A quantum dot of 22 unit cubes in three layers

Layer 1:
· A B · ·
· · C · ·
· · · · ·
· D E · ·

Layer 2:
· F G H I
J K L M ·
N O P Q ·
R S T · ·

Layer 3:
· · · U ·
· · · V ·
· · · · ·
· · · · ·

Layers are stacked along z, with x to the right and y up the page. Bound the lowest eigenvalue λ of the continuum −∇² in the union of A to V, with ψ = 0 on its surface. Where is the coarse lower bound's slack?

Bounds are rounded outwards (lower ones down, upper ones up). Gaps come from the printed bounds.

Enlarging the dot lowers λ, so the enclosing 5×4×3 box gives λ ≥ π²(1/25 + 1/16 + 1/9) ≥ 2.108. The ball of the same volume 22, with a radius just under 1.7383, lies lower too (Faber–Krahn), so λ ≥ π²/1.7383² ≥ 3.266. Along a wall-to-wall chord of length ℓ, the kinetic energy is at least π²/ℓ² per unit probability. Summed over the axis-parallel chords through a point, 1/ℓ² is 1/16 + 1/16 + 1/4 = 3/8 in F, G and L; 1/16 + 1/9 + 1/4 = 61/144 in H, M, S and T; 1/4 + 1/4 + 1/4 = 3/4 in B; 1/16 + 1/16 + 1 = 9/8 in K, O and P; 1/16 + 1/9 + 1 = 169/144 in J, N and Q; 1/9 + 1/9 + 1 = 11/9 in R; and no less in A, C, D, E, I, U and V. So λ ≥ 3π²/8 ≥ 3.701.

A plane section, which costs at least its own lowest level (certified separately), can replace two of the chords. Each cube then pays for its section and for the chord normal to it.

normal | sections and their lower bounds | a cheapest cube | λ ≥
x | BCEGLPT, HMQUV 4.69; ADFKOS 9.15; JNR 10.96; I 19.73 | G: 4.69 + π²/16 | 5.30
y | ABFGHIU 4.65; DERST 4.69; CJKLMV 7.65; NOPQ 10.48 | F: 4.65 + π²/16 | 5.26
z | FGHIJKLMNOPQRST 1.49; ABC 9.58; DE, UV 12.33 | F: 1.49 + π²/4 | 3.95

The inscribed 3×3×1 box FGHKLMOPQ gives λ ≤ 11π²/9 ≤ 12.07. A better trial state mixes the normalized ground states of four boxes, each extended by zero: u₁ on FGHKLMOPQ (3×3×1, level 12.07), u₂ on ABFG (2×1×2, level 14.81), u₃ on BCGL (1×2×2, level 14.81) and u₄ on HMUV (1×2×2, level 14.81). Where they overlap, (∫uᵢuⱼ, ∫∇uᵢ·∇uⱼ) is (0.174, 0.812) for u₁u₂ and u₁u₄; (0.348, 1.63) for u₁u₃; (0.360, 2.67) for u₂u₃. These are rounded to the safe side, and ψ = 10u₁ + 4u₂ + 5u₃ + 2u₄ has ∫ψ² ≥ 215.08 and ∫|∇ψ|² ≤ 2240.69, so λ ≤ 10.42.

Hersch's method gives each shared face its own number p, and adds p∫ψ² over that face to the energy on one side and −p∫ψ² on the other, which changes nothing in total. Each cube then separates into intervals with these Robin coefficients at their ends (∞ at walls), and λ is at least the lowest cube's level. The table gives each interval's two coefficients and its ground state, with rounded constants and coordinates measured within the cube, and adds up the exact levels, each rounded down.

cube | x ends: ground state | y | z | level ≥
A | (∞, −1.6): sinh(1.43x) | (∞, ∞): sin(πy) | (∞, −0.9): sin(0.542z) | −2.04 + 9.86 + 0.29 = 8.11
B | (1.6, ∞): sin(2.20(1−x)) | (0.3, ∞): sin(1.74(1−y)) | (∞, −1): z | 4.83 + 3.03 = 7.86
C | (∞, ∞): sin(πx) | (∞, −0.3): sin(1.35y) | (∞, −2): sinh(1.92z) | 9.86 + 1.82 − 3.67 = 8.01
D | (∞, 0.1): sin(1.63x) | (∞, ∞): sin(πy) | (∞, −2.2): sinh(2.14z) | 2.66 + 9.86 − 4.58 = 7.94
E | (−0.1, ∞): sin(1.50(1−x)) | (∞, ∞): sin(πy) | (∞, −2.1): sinh(2.03z) | 2.26 + 9.86 − 4.12 = 8.00
F | (∞, −0.8): sin(0.759x) | (0.5, ∞): sin(1.84(1−y)) | (0.9, ∞): sin(1.99(1−z)) | 0.57 + 3.37 + 3.97 = 7.91
G | (0.8, 0.7): cos(1.15x − 0.61) | (0, ∞): cos(πy/2) | (1, ∞): sin(2.03(1−z)) | 1.32 + 2.46 + 4.11 = 7.89
H | (−0.7, 3.4): sin(0.409(1−x) + 0.12) | (0, ∞): cos(πy/2) | (∞, 2): sin(2.29z) | 0.16 + 2.46 + 5.23 = 7.85
I | (−3.4, ∞): sinh(3.39(1−x)) | (∞, ∞): sin(πy) | (∞, ∞): sin(πz) | −11.51 + 9.86 + 9.86 = 8.21
J | (∞, −2.4): sinh(2.36x) | (0.8, ∞): sin(1.96(1−y)) | (∞, ∞): sin(πz) | −5.56 + 3.83 + 9.86 = 8.13
K | (2.4, −1.4): sinh(1.35x + 0.64) | (1, −0.5): 1 + 1.00y | (∞, ∞): sin(πz) | −1.82 + 9.86 = 8.04
L | (1.4, 0.5): cos(1.23x − 0.85) | (1.8, 0): cos(1.04(1−y)) | (2, ∞): sin(2.29(1−z)) | 1.52 + 1.09 + 5.23 = 7.84
M | (−0.5, ∞): sin(1.17(1−x)) | (1.8, 0): cos(1.04(1−y)) | (∞, 2.2): sin(2.33z) | 1.35 + 1.09 + 5.41 = 7.85
N | (∞, −1.3): sinh(0.978x) | (0.5, −0.8): cosh(0.880y + 0.65) | (∞, ∞): sin(πz) | −0.96 − 0.78 + 9.86 = 8.12
O | (1.3, −0.9): sinh(0.826x + 0.75) | (0.4, −1): cosh(1.11y + 0.38) | (∞, ∞): sin(πz) | −0.69 − 1.23 + 9.86 = 7.94
P | (0.9, 0.7): cos(1.18x − 0.65) | (1, −1.8): cosh(1.83y + 0.61) | (∞, ∞): sin(πz) | 1.40 − 3.34 + 9.86 = 7.92
Q | (−0.7, ∞): sin(0.921(1−x)) | (∞, −1.8): sinh(1.68y) | (∞, ∞): sin(πz) | 0.84 − 2.82 + 9.86 = 7.88
R | (∞, −1.9): sinh(1.80x) | (∞, −0.5): sin(1.17y) | (∞, ∞): sin(πz) | −3.24 + 1.35 + 9.86 = 7.97
S | (1.9, −0.1): sin(0.990x + 0.48) | (∞, −0.4): sin(1.26y) | (2.2, ∞): sin(2.33(1−z)) | 0.97 + 1.59 + 5.41 = 7.97
T | (0.1, ∞): sin(1.63(1−x)) | (∞, −1): y | (2.1, ∞): sin(2.31(1−z)) | 2.66 + 5.33 = 7.99
U | (∞, ∞): sin(πx) | (−0.3, ∞): sin(1.35(1−y)) | (−2, ∞): sinh(1.92(1−z)) | 9.86 + 1.82 − 3.67 = 8.01
V | (∞, ∞): sin(πx) | (∞, 0.3): sin(1.74y) | (−2.2, ∞): sinh(2.14(1−z)) | 9.86 + 3.03 − 4.58 = 8.31

Hence λ ≥ 7.84, set by L, which beats the planes' 5.30. Subdividing tightens this. Each row below uses the optimal p on its grid for the lower bound, and Rayleigh–Ritz with piecewise triquadratic functions for the upper one. Graded parts grow as 1:3:5 from both ends.

parts per side | numbers p | functions | lower | upper | gap/upper | time
1 | 32 | 65 | 7.91 | 9.32 | 15% | 10 ms
2 equal | 392 | 915 | 8.28 | 9.13 | 9.3% | 70 ms
4 equal | 3680 | 9191 | 8.63 | 9.04 | 4.5% | 1.0 s
4 graded | 3680 | 9191 | 8.73 | 9.02 | 3.2% | 1.1 s
6 graded | 13032 | 33275 | 8.85 | 9.00 | 1.7% | 10 s

With undivided cubes, the best p makes all 22 levels equal, and their Lagrange multipliers act as probabilities. On the best trial state the 22 inequalities have a total slack of 9.00 − 7.91 ≈ 1.1. The shares, uncertified, are:

cube | multiplier | trial probability | slack
L | 27.7% | 29.1% | 30.7%
G | 19.1% | 22.7% | 16.6%
M | 11.1% | 8.5% | 13.5%
B | 8.3% | 7.7% | 8.3%
F | 4.9% | 6.3% | 6.8%
H | 7.4% | 5.7% | 9.5%
K | 4.5% | 5.7% | 3.6%
C | 6.0% | 5.0% | 4.4%
P | 2.8% | 3.0% | 1.1%
A | 2.3% | 1.9% | 2.3%
O | 0.9% | 1.3% | 0.1%
V | 1.9% | 0.9% | 1.2%
Q | 0.9% | 0.8% | 0.3%
U | 1.5% | 0.7% | 0.6%
the other eight together | 0.7% | 0.7% | 1.0%